A four-state model of the dipole moment μ_y of formamidine, bounded by hand

Formamidine, CH₄N₂, is the planar all-trans zigzag NH₂–CH–NH, numbered 1 to 3 in that order. Its chain bonds lie in the yz plane at ±30° to +y, with the even atoms towards +z, and all its angles are 120°, with the zigzag continued by the H on N3. It has N1–C2 = 1.36, C2–N3 = 1.27, N–H = 1.01 and C–H = 1.09 Å. Take the Coulomb Hamiltonian Ĥ of 4 π electrons (20 more are frozen) in 3 orbitals: π₁² π₂² of Hartree–Fock (RHF) in cc-pVDZ, and the virtual π combination closest to the STO-3G space. A is the dipole moment μ_y, Σqy over all charges q, about the centre of nuclear charge (in D).

Keep only the RHF determinant Φ and the normalized parts π₂² → π₃² of ĤΦ, π₂ → π₃ of AΦ and π₁² → π₃² of ĤΦ. In that order, rounding defines a finite model. With rows separated by semicolons, the energy above Φ's, in 0.01 Eh, is
H = [0, 10, 0, 8; 10, 82, 2, 14; 0, 2, 45, −3; 8, 14, −3, 113],
and A = −2.048 + 0.1B, with
B = [0, 0, 43, 0; 0, −19, 43, 0; 43, 43, −9, 0; 0, 0, 0, −63].
Enclose ⟨B⟩ in the lowest eigenvector ψ of H, whose eigenvalue is E₀. Bounds are rounded outwards.

The bounds on s² and 2sΔ, and the second proof's energy U, are rounded up before they are used. Widths and the percentage come from the printed numbers.

Without its first row and column, H has Gershgorin discs that start at 82 − 2 − 14 = 66, 45 − 2 − 3 = 40 and 113 − 14 − 3 = 96. By interlacing, its second eigenvalue is at least β = 40. The discs of B give −95 ≤ B ≤ 77. A trial vector with mean energy U and variance σ² is within an angle of ψ whose sine s obeys s² ≤ σ²/(σ² + (β − U)²). If B has mean b and variance Δ² in it, splitting ψ along and across it gives b − 2sΔ − s²(b + 95) ≤ ⟨B⟩ ≤ b + 2sΔ + s²(77 − b).

Φ itself has U = b = 0, σ² = 10² + 8² = 164 and Δ² = 43² = 1849. So s² ≤ 164/(164 + 40²) ≈ 0.0930, 2sΔ ≤ 26.3, and ⟨B⟩ lies in [−36, 34].

First-order perturbation theory gives (1, −10/82, 0/45, −8/113), and 20 times that rounds to v = (20, −2, 0, −1). Then v·v = 405, Hv = (−28, 22, −1, 19) and Bv = (0, 38, 774, 63), so U = −623/405 ≈ −1.53827, σ² = 1630/405 − U² ≈ 1.6584, b = −139/405 ≈ −0.343 and Δ² = 604489/405 − b² ≈ 1492. So s² ≤ 1.6584/(1.6584 + 41.538²) ≈ 0.000961, 2sΔ ≤ 2.40, and ⟨B⟩ lies in [−2.9, 2.2].

Correcting each entry but the first by its residual over H_ii − U gives (20, −2 − 18.9/83.5, 1/46.5, −1 − 17.5/114.5), and 5 times that rounds to v = (100, −11, 0, −6). Then v·v = 10157, Hv = (−158, 14, −4, −32) and Bv = (0, 209, 3827, 378), so U = −15762/10157 ≈ −1.551836, σ² = 26200/10157 − U² ≈ 0.17131, b = −4567/10157 ≈ −0.450 and Δ² = 14832494/10157 − b² ≈ 1460. So s² ≤ 0.17131/(0.17131 + 41.552²) ≈ 9.93×10⁻⁵, 2sΔ ≤ 0.762, and ⟨B⟩ lies in [−1.3, 0.4].

A second proof needs no gap. If H + λB − L is positive, its mean in ψ gives λ⟨B⟩ ≥ L − E₀ ≥ L − U, with U = −1.5518 from the last v. Each L is just under the lowest eigenvalue of H + λB, found numerically, at the best of 12 round λ of each sign. For λ = 0.01 and L = −1.56 that matrix is [1.56, 10, 0.43, 8; 10, 83.37, 2.43, 14; 0.43, 2.43, 46.47, −3; 8, 14, −3, 113.93]. Eliminating from the last row up, exactly but shown rounded, leaves [0.99825, 9.01694, 0.64066; 9.01694, 81.64965, 2.79865; 0.64066, 2.79865, 46.391], then [0.9894, 8.97829; 8.97829, 81.48081], and finally 0.9894 − 8.97829²/81.48081 ≈ 0.0001. All pivots are positive, so ⟨B⟩ ≥ (−1.56 + 1.5518)/0.01 = −0.82.

For λ = −0.01 and L = −1.5532 that matrix is [1.5532, 10, −0.43, 8; 10, 83.7432, 1.57, 14; −0.43, 1.57, 46.6432, −3; 8, 14, −3, 115.1832]. Eliminating from the last row up, exactly but shown rounded, leaves [0.99756, 9.02764, −0.22164; 9.02764, 82.04156, 1.93464; −0.22164, 1.93464, 46.56506], then [0.99651, 9.03684; 9.03684, 81.96118], and finally 0.99651 − 9.03684²/81.96118 ≈ 0.0001. All pivots are positive, so ⟨B⟩ ≤ (−1.5532 + 1.5518)/(−0.01) = 0.14.

The second proof's interval is 1.8 times narrower than the first proof's best. Together they put ⟨B⟩ in [−0.82, 0.14], and this model's ⟨A⟩ in [−2.13, −2.034] D. Diagonalization (uncertified) gives E₀ = −1.5534, a second eigenvalue of 44.7 against β = 40, and ⟨B⟩ = −0.341, of whose size the width is 282%. With all ¹A′ states of these orbitals, ⟨A⟩ would be −1.73; the bounds cover neither the truncation nor the rounding.